Testing the textbook uncertainty estimate for a Coulomb-plus-quadratic potential in three dimensions

(a) A particle in three dimensions has H = −∇² + V with V = r²/2 − 4/r (ħ²/2m = 1). E₀ is its lowest energy with angular momentum ℓ = 3. The kinetic energy here is at least (81/4)/⟨r²⟩. Let C be the minimum over s > 0 of F = 81/(4s²) + V(s). Prove or refute the claim E₀ ≥ C.
(b) As in (a), with V = r² − 4/r.
(c) As in (a), with V = 9r² − 4/r.

Bounds, including those on C, are rounded outwards (lower ones down, upper ones up). Gaps and percentages come from the rounded numbers as printed.

(a) Writing ψ = r³Yf(r), with Y a spherical harmonic, makes f a radial function in 9 dimensions, with ∇²f = f″ + 8f′/r and weight r⁸.

Jensen's inequality would settle it if V were convex in r², but −4/r is concave in it. Here F = s²/2 − 4/s + 81/(4s²), and
  s²(F − 189/40) = s⁴/2 − 189s²/40 − 4s + 81/4 = (1/2)(s² − 67/12)² + (103/120)(s − 240/103)² + 89/29664 ≥ 0
while F(7/3) = 49/18 − 12/7 + 729/196 = 8339/1764 < 4.728. So C is at most that, and at least 189/40 = 4.725.

The state f = e^(−a²r²/2) has ⟨rⁿ⁺²⟩/⟨rⁿ⟩ = (n + 9)/(2a²) and ⟨r⟩ = 128/(35√π·a), and kinetic energy 9a²/2. So ⟨H⟩ = 9a²/2 + 9/(4a²) − 128a/(35√π), which has a minimum near a = 0.905, and a = 7/8 gives E₀ ≤ 441/128 + 144/49 − 16/(5√π) < 4.579. That is less than C, so the claim is false.

A valid lower bound. For real W(r), integrating ‖f′ + Wf‖² by parts gives H = A†A + U, with A = d/dr + W and U = V + div W − W², where div W = W′ + 8W/r (it is enough to treat f that vanish near r = 0). As A†A ≥ 0, E₀ ≥ inf U, and a number lies under U if the difference can be written with no negative term. With W = br + a, U = (1/2 − b²)r² − 2abr + 9b − a² + (8a − 4)/r, and inf U is largest near a = 0.500 and b = 0.608. For W = 3r/5 + 1/2,
  div W = 27/5 + 4/r and W² = 9r²/25 + 3r/5 + 1/4
  U = 7r²/50 − 3r/5 + 103/20
  U − 631/140 = 7r²/50 − 3r/5 + 9/14 = (7/50)(r − 15/7)² ≥ 0
so E₀ ≥ 631/140 > 4.507.

So 4.507 ≤ E₀ ≤ 4.579, a gap of 2.0% of the kinetic energy (3.69). Numerically (uncertified) E₀ ≈ 4.5566. On the same scale the lower bound misses it by 1.3%, and the upper by 0.61%. C ≈ 4.7257 lies above the numerical E₀ by 4.6% of that scale.

(b) Jensen's inequality would settle it if V were convex in r², but −4/r is concave in it. Here F = s² − 4/s + 81/(4s²), and
  s²(F − 353/50) = s⁴ − 353s²/50 − 4s + 81/4 = (s − 2)²(s² + 4s + 7/2) + (36/25)(s − 25/12)² ≥ 0
while F(2) = 4 − 2 + 81/16 = 113/16 < 7.063. So C is at most that, and at least 353/50 = 7.06.

The state f = e^(−a²r²/2) has ⟨rⁿ⁺²⟩/⟨rⁿ⟩ = (n + 9)/(2a²) and ⟨r⟩ = 128/(35√π·a), and kinetic energy 9a²/2. So ⟨H⟩ = 9a²/2 + 9/(2a²) − 128a/(35√π), which has a minimum near a = 1.06, and a = 11/10 gives E₀ ≤ 1089/200 + 450/121 − 704/(175√π) < 6.895. That is less than C, so the claim is false.

A valid lower bound. With W = br + a, U = (1 − b²)r² − 2abr + 9b − a² + (8a − 4)/r, and inf U is largest near a = 0.500 and b = 0.882. For W = 7r/8 + 1/2,
  div W = 63/8 + 4/r and W² = 49r²/64 + 7r/8 + 1/4
  U = 15r²/64 − 7r/8 + 61/8
  U − 817/120 = 15r²/64 − 7r/8 + 49/60 = (15/64)(r − 28/15)² ≥ 0
so E₀ ≥ 817/120 > 6.808.

So 6.808 ≤ E₀ ≤ 6.895, a gap of 1.7% of the kinetic energy (5.09). Numerically (uncertified) E₀ ≈ 6.8652. On the same scale the lower bound misses it by 1.1%, and the upper by 0.59%. C ≈ 7.0623 lies above the numerical E₀ by 3.9% of that scale.

(c) Jensen's inequality would settle it if V were convex in r², but −4/r is concave in it. Here F = 9s² − 4/s + 81/(4s²), and
  s²(F − 71/3) = 9s⁴ − 71s²/3 − 4s + 81/4 = 9(s² − 17/12)² + (11/6)(s − 12/11)² + 1/176 ≥ 0
while F(6/5) = 324/25 − 10/3 + 225/16 = 28427/1200 < 23.690. So C is at most that, and at least 71/3 > 23.666.

The state f = e^(−a²r²/2) has ⟨rⁿ⁺²⟩/⟨rⁿ⟩ = (n + 9)/(2a²) and ⟨r⟩ = 128/(35√π·a), and kinetic energy 9a²/2. So ⟨H⟩ = 9a²/2 + 81/(2a²) − 128a/(35√π), which has a minimum near a = 1.79, and a = 7/4 gives E₀ ≤ 441/32 + 648/49 − 32/(5√π) < 23.395. That is less than C, so the claim is false.

A valid lower bound. With W = br + a, U = (9 − b²)r² − 2abr + 9b − a² + (8a − 4)/r, and inf U is largest near a = 0.500 and b = 2.80. For W = 14r/5 + 1/2,
  div W = 126/5 + 4/r and W² = 196r²/25 + 14r/5 + 1/4
  U = 29r²/25 − 14r/5 + 499/20
  U − 93/4 = 29r²/25 − 14r/5 + 17/10 = (29/25)(r − 35/29)² + 3/290 ≥ 0
so E₀ ≥ 93/4 = 23.25.

So 23.250 ≤ E₀ ≤ 23.395, a gap of 1.0% of the kinetic energy (14.5). Numerically (uncertified) E₀ ≈ 23.3566. On the same scale the lower bound misses it by 0.74%, and the upper by 0.26%. C ≈ 23.6831 lies above the numerical E₀ by 2.3% of that scale.